Anticommutation bounds for the Γ model on a heptagonal prism

With Pauli matrices X, Y, Z on 14 sites, H is the sum of
−YᵢZⱼ − ZᵢYⱼ on i–j = 1–7, 2–3, 4–5, 6–13, 8–14, 9–10, 11–12
−XᵢZⱼ − ZᵢXⱼ on i–j = 1–2, 3–4, 5–12, 6–7, 8–9, 10–11, 13–14
−XᵢYⱼ − YᵢXⱼ on i–j = 1–8, 2–9, 3–10, 4–11, 5–6, 7–14, 12–13
Bound its lowest eigenvalue E₀.

Bounds, including those on the stars' eigenvalues, are rounded outwards (lower ones down, upper ones up). Percentages come from the printed bounds.

The 42 terms alone give E₀ ≥ −42×1 = −42. If strings P anticommute in pairs, (Σ cP)² = Σ c². Split H into such groups, and add up their minima:
  −Y₁Z₇ − Z₁X₂ − X₁Y₈ ≥ −√3
  −Z₁Y₇ − X₆Z₇ − X₇Y₁₄ ≥ −√3
  −Y₂Z₃ − X₁Z₂ − X₂Y₉ ≥ −√3
  −Z₂Y₃ − Z₃X₄ − X₃Y₁₀ ≥ −√3
  −Y₄Z₅ − X₃Z₄ − X₄Y₁₁ ≥ −√3
  −Z₄Y₅ − Z₅X₁₂ − X₅Y₆ ≥ −√3
  −Y₆Z₁₃ − Z₆X₇ − Y₅X₆ ≥ −√3
  −Z₆Y₁₃ − Z₁₃X₁₄ − Y₁₂X₁₃ ≥ −√3
  −Y₈Z₁₄ − Z₈X₉ − Y₁X₈ ≥ −√3
  −Z₈Y₁₄ − X₁₃Z₁₄ − Y₇X₁₄ ≥ −√3
  −Y₉Z₁₀ − X₈Z₉ − Y₂X₉ ≥ −√3
  −Z₉Y₁₀ − Z₁₀X₁₁ − Y₃X₁₀ ≥ −√3
  −Y₁₁Z₁₂ − X₁₀Z₁₁ − Y₄X₁₁ ≥ −√3
  −Z₁₁Y₁₂ − X₅Z₁₂ − X₁₂Y₁₃ ≥ −√3
So E₀ ≥ −14×√3 ≥ −24.249.

Or split H into stars, each with half of each of one site's bonds. Their lowest eigenvalues are at least −1.708 for {1…14}, so E₀ ≥ −23.912.

From above, take a stabilizer state with Y₁Z₇ = Z₁Y₇ = Y₂Z₃ = Z₂Y₃ = Y₈Z₁₄ = Z₈Y₁₄ = Y₉Z₁₀ = Z₉Y₁₀ = X₄Y₁₁ = Y₄X₁₁ = X₅Y₆ = Y₅X₆ = X₁₂Y₁₃ = Y₁₂X₁₃ = +1. The other 28 terms average 0, as each anticommutes with one of these (Y₄Z₅ with X₄Y₁₁, Z₄Y₅ with X₄Y₁₁, Y₆Z₁₃ with Y₅X₆, Z₆Y₁₃ with X₅Y₆, Y₁₁Z₁₂ with Y₄X₁₁, Z₁₁Y₁₂ with X₄Y₁₁, X₁Z₂ with Y₁Z₇, Z₁X₂ with Y₁Z₇, …). So E₀ ≤ −14×1 = −14.

A Lanczos vector on 16,384 states certifies E₀ ≤ −20.72192. Relative to that upper bound, the groups are 17% off, the stars 15% and the stabilizer state 32%. A moment bound minimizes ⟨H⟩ requiring only ⟨O†O⟩ ≥ 0, for O in the span of 1 and:
  the 42 single Paulis (420 moments after symmetry): E₀ ≥ −41.586, 101% off
  the 42 terms, knowing only which anticommute (Lovász): E₀ ≥ −24.249, 17% off
  the terms, with their true products (399 moments, 0.1 s): E₀ ≥ −24.249, 17% off

Uncertified means of each type of term:
term | Lovász | last relaxation | a ground state
YZ | 0.577 | 0.577 | 0.499
ZY | 0.577 | 0.577 | 0.511
XZ | 0.577 | 0.577 | 0.507
ZX | 0.577 | 0.577 | 0.503
XY | 0.577 | 0.577 | 0.470
YX | 0.577 | 0.577 | 0.471